Ground-state bootstrap of an anharmonic well in a magnetic field

A spinless particle of unit mass and charge moves in ℝ³, with ħ = 1, in a uniform field B = 1 along z. H = ½(p − A)² + V, with A = ½B(−y, x, 0) and
  V = −0.5(x² + y² + z²) + 0.25(x² + y² + z²)² + 2xyz.
Bound the ground energy E₀ on both sides.

Bounds, including those on V and trial energies, are rounded outwards (lower ones down, upper ones up). Widths, growth factors and percentages come from the printed numbers, and keep two significant digits.

Expanded,
  H = 0.5p_x² + 0.5p_y² + 0.5p_z² − 0.5xp_y + 0.5yp_x + 0.25x⁴ + 0.5x²y² + 0.5x²z² + 0.25y⁴ + 0.5y²z² + 0.25z⁴ + 2xyz − 0.375x² − 0.375y² − 0.5z².
Means are averaged over the symmetries (x, y) → (−x, −y); (y, z) → (−y, −z) with complex conjugation; (x, y, z) → (y, −x, −z). The equations of motion are
  i[H, x] = p_x + 0.5y
  i[H, y] = p_y − 0.5x
  i[H, z] = p_z
  i[H, p_x] = 0.5p_y − x³ − xy² − xz² − 2yz + 0.75x
  i[H, p_y] = −0.5p_x − x²y − y³ − yz² − 2xz + 0.75y
  i[H, p_z] = −x²z − y²z − z³ − 2xy + z
and stationarity gives
  O = xp_x: ⟨p_x²⟩ + 0.5⟨xp_y⟩ + 0.5⟨yp_x⟩ − ⟨x⁴⟩ − ⟨x²y²⟩ − ⟨x²z²⟩ − 2⟨xyz⟩ + 0.75⟨x²⟩ = 0
  O = yp_y: ⟨p_y²⟩ − 0.5⟨xp_y⟩ − 0.5⟨yp_x⟩ − ⟨x²y²⟩ − ⟨y⁴⟩ − ⟨y²z²⟩ − 2⟨xyz⟩ + 0.75⟨y²⟩ = 0
  O = zp_z: ⟨p_z²⟩ − ⟨x²z²⟩ − ⟨y²z²⟩ − ⟨z⁴⟩ − 2⟨xyz⟩ + ⟨z²⟩ = 0
No operator lowers the ground energy, so ⟨O†[H, O]⟩ ≥ 0:
  O = x − iy: −⟨xp_y⟩ + ⟨yp_x⟩ + 0.5⟨x²⟩ + 0.5⟨y²⟩ + 1 ≥ 0
  O = p_x + ip_y: −0.5⟨p_x²⟩ − 0.5⟨p_y²⟩ + ⟨x³p_y⟩ − ⟨x²yp_x⟩ + ⟨xy²p_y⟩ + ⟨xz²p_y⟩ − ⟨y³p_x⟩ − ⟨yz²p_x⟩ − 2⟨xzp_x⟩ + 2⟨yzp_y⟩ − 0.75⟨xp_y⟩ + 0.75⟨yp_x⟩ + 2⟨x²⟩ + 2⟨y²⟩ + ⟨z²⟩ − 0.75 ≥ 0
  O = p_x − ip_y: 0.5⟨p_x²⟩ + 0.5⟨p_y²⟩ − ⟨x³p_y⟩ + ⟨x²yp_x⟩ − ⟨xy²p_y⟩ − ⟨xz²p_y⟩ + ⟨y³p_x⟩ + ⟨yz²p_x⟩ + 2⟨xzp_x⟩ − 2⟨yzp_y⟩ + 0.75⟨xp_y⟩ − 0.75⟨yp_x⟩ + 2⟨x²⟩ + 2⟨y²⟩ + ⟨z²⟩ − 0.75 ≥ 0
  O = p_x − ix: −⟨p_x²⟩ + 0.5⟨xp_y⟩ − 0.5⟨yp_x⟩ − ⟨x⁴⟩ − ⟨x²y²⟩ − ⟨x²z²⟩ − 2⟨xyz⟩ + 2.25⟨x²⟩ + 0.5⟨y²⟩ + 0.5⟨z²⟩ + 0.125 ≥ 0
  O = p_z − iz: −⟨p_z²⟩ − ⟨x²z²⟩ − ⟨y²z²⟩ − ⟨z⁴⟩ − 2⟨xyz⟩ + 0.5⟨x²⟩ + 0.5⟨y²⟩ + 2.5⟨z²⟩ ≥ 0
Products of x and p are Weyl-ordered.

The lowest Landau level and V ≥ −1.251, which a sum of squares proves, give E₀ ≥ −0.751. With mixed moments, H equals 0 + Σ v†Gv, where the positive pivots of G's Gaussian elimination show that it is a sum of squares:
  v = (y², x² + z², 1), G = [0.25, 0.0427, −0.31; 0.0427, 0.25, −0.555; −0.31, −0.555, 1.479], pivots ≈ 0.25, 0.24, 0.056
    v†Gv = 0.25x⁴ + 0.0854x²y² + 0.5x²z² + 0.25y⁴ + 0.0854y²z² + 0.25z⁴ − 1.11x² − 0.62y² − 1.11z² + 1.479
  v = (p_z, ixy, iz), G = [0.5, −0.448, −0.548; −0.448, 0.4146, 0.5; −0.548, 0.5, 0.61], pivots ≈ 0.50, 0.013, 0.0033
    v†Gv = 0.5p_z² + 0.4146x²y² + xyz + 0.61z² − 0.548
  v = (p_y, ip_x, yz, iy, x), G = [0.5, −0.265, 0, −0.335, −0.25; −0.265, 0.5, 0.379, 0.25, 0.596; 0, 0.379, 0.4146, 0.076, 0.5; −0.335, 0.25, 0.076, 0.245, 0.26; −0.25, 0.596, 0.5, 0.26, 0.735], pivots ≈ 0.50, 0.36, 0.015, 0.0059, 0.0038
    v†Gv = 0.5p_x² + 0.5p_y² − 0.5xp_y + 0.5yp_x + 0.4146y²z² + xyz + 0.735x² + 0.245y² − 0.931
So E₀ ≥ 0.

By themselves, squares O†O with O above weight 2 add nothing, since their leading terms can't cancel. They count in the rows that impose both ⟨O†O⟩ ≥ 0 and ⟨O†[H, O]⟩ ≥ 0. The weights are 1 for x, y and z and 2 for each momentum. The table has the least and greatest ⟨H⟩ that the constraints allow, for all O up to a weight, from exactly checked semidefinite duals. The width between them is relative to E₀ − min V ≈ 2.14.

constraints | free moments | lower | upper | width | seconds
squares only | 12 | 0.20 | none | — | 0.03
both, weight 2 | 12 | 0.20 | 1.37 | 0.55 | 0.06
both, weight 3 | 32 | 0.841 | 1.16 | 0.15 | 0.2
both, weight 4 | 68 | 0.88654 | 0.921 | 0.016 | 2
both, weight 5 | 135 | 0.8870492 | 0.88716 | 5.2×10⁻⁵ | 23

A trial state with 24 oscillator states a mode gives E₀ ≤ 0.8870530. With constraints left out at weight 4, each bound's distance from the opposite end of the best interval, [0.8870492, 0.8870530], grows by the factor in brackets:

restriction | lower | upper
momenta appear in no product | 0.804 (×160) | 1.36 (×14)
no product of two momenta | 0.8819 (×10) | 0.99 (×3.0)
no O above weight 2 mixes variables | 0.70 (×360) | 1.25 (×11)
⟨O†[H, O]⟩ ≥ 0 only to weight 3, stationarity kept | 0.846 (×80) | 1.16 (×8.0)
⟨O†O⟩ only to weight 3 | 0.863 (×47) | 1.11 (×6.6)

With ⟨H⟩ at most the trial state's energy, the constraints bound other means, beside uncertified values.

mean of | certified at weight 4 | an optimum with squares only
L = xp_y − yp_x | [0.0429, 0.0479] | 0.46
x² + y² | [1.0175, 1.0264] | 1.85
(x² + y²)² | [1.876, 1.901] | 3.44

The trial states (x + iy)ᵐ exp(−(x² + y²)/4v − z²/1.8) have energies
  m = 0: 0.25/v + 2947/14400 − 0.3v + 2v² ≤ 1.027 at v = 0.42
  m = 1: 0.5/v − 4253/14400 − 0.6v + 6v² ≤ 1.656 at v = 0.36
At B = 0, weight 4 and a trial state put the ground energy in [0.76548, 0.76613], so the diamagnetic shift is in [0.120919, 0.121573]. Keeping the zero-field state adds B²⟨x² + y²⟩/8 ≈ 0.1367, which is 12% above the shift's upper bound. In other fields, at weight 4:

B | E₀ | ⟨xp_y − yp_x⟩
0.5 | [0.796, 0.836] | [0.016, 0.039]
1.5 | [1.026, 1.056] | [0.057, 0.109]
2 | [1.203, 1.234] | [0.075, 0.159]